Relaxation rate of a birth–death process with division

A count n = 0, 1, 2, … rises by one at rate b(n) = 6 + 4n (inflow + division) and falls by one at rate d(n) = n(n + 2) (recombination with an excess partner). Bound the generator's gap Δ, with no cut-off on n.

Bounds are rounded outwards (lower ones down, upper ones up), and the constant B in Hardy's inequality is rounded up. Percentages come from the printed bounds.

For any observable f, the differences f(n+1) − f(n) decay under a tridiagonal matrix whose row n is −d(n), a(n) = b(n) + d(n+1), −b(n+1). Constants drop out, so its lowest level is Δ. A positive trial vector with successive ratios v(n) gives Chen's Barta-type bound Δ ≥ inf κ(n), κ = a(n) − d(n)/v(n−1) − b(n+1)v(n).
With v = 1, κ = 2n − 1, and runs −1, 1, 3, 5, 7, 9, …. Its least value is at n = 0, and gives no bound.

From π(n+1)/π(n) = b(n)/d(n+1), the equilibrium π runs 0.085, 0.17, 0.21, 0.20, 0.15, 0.094, 0.051, 0.024, 0.010, 0.0039, …, with median 3. Hardy's inequality gives Δ ≥ 1/(4B), where B is the largest product of a tail's probability and the resistance Σ1/(πb) between it and the median. From the unrounded π, the largest on each side are 0.0851 × 2.88 for n ≤ 0 and 0.185 × 0.585 for n ≥ 5. So Δ ≥ 1/(4 × 0.246) ≥ 1.01.

To force κ ≥ x, take p(n) = b(n+1)v(n) from the pivots p(n) = a(n) − x − b(n)d(n)/p(n−1):
n | b | d | a | p at x = 3.79, rounded down | at 3.8, up
0 | 6 | 0 | 9 | 5.21 | 5.2
1 | 10 | 3 | 18 | 8.451 | 8.431
2 | 14 | 8 | 29 | 11.95 | 11.92
3 | 18 | 15 | 42 | 15.61 | 15.55
4 | 22 | 24 | 57 | 19.38 | 19.25
5 | 26 | 35 | 74 | 23.25 | 22.93
6 | 30 | 48 | 93 | 27.27 | 26.41
7 | 34 | 63 | 114 | 31.66 | 29.1
8 | 38 | 80 | 137 | 37.18 | 28.74
9 | 42 | 99 | 162 | 46.37 | 13.53
10 | 46 | 120 | 189 | – | −222.7
As p(9) ≥ b(10), continue with v = 1. Then κ(10 + j) − 3.79 ≥ 2j + 15.21 ≥ 0, so Δ ≥ 3.79. The pivot −222.7 shows that a finite block has a level at or below 3.8, so Δ ≤ 3.8.

The same two tests, with x optimized:
pivots kept | tail v | Δ ≥ | Δ ≤ | width over the best upper bound | seconds
2 | 1 | 0.479 | 6.42 | 157% | 0.03
4 | 1 | 2.71 | 4.63 | 51% | 0.03
6 | 1 | 3.61 | 4.03 | 11% | 0.02
8 | 1 | 3.773 | 3.839 | 1.7% | 0.02
10 | 1 | 3.7926 | 3.8002 | 0.20% | 0.03
12 | 1 | 3.79435 | 3.79499 | 0.017% | 0.02
14 | 1 | 3.79447 | 3.79452 | 0.0013% | 0.03

So 3.79447 ≤ Δ ≤ 3.79452, a width of 0.0013% of the upper bound. Hardy reaches 27% of that bound. The test function n has ⟨b⟩/Var n ≈ 17.5/3.52, about 1.31 times that bound (uncertified).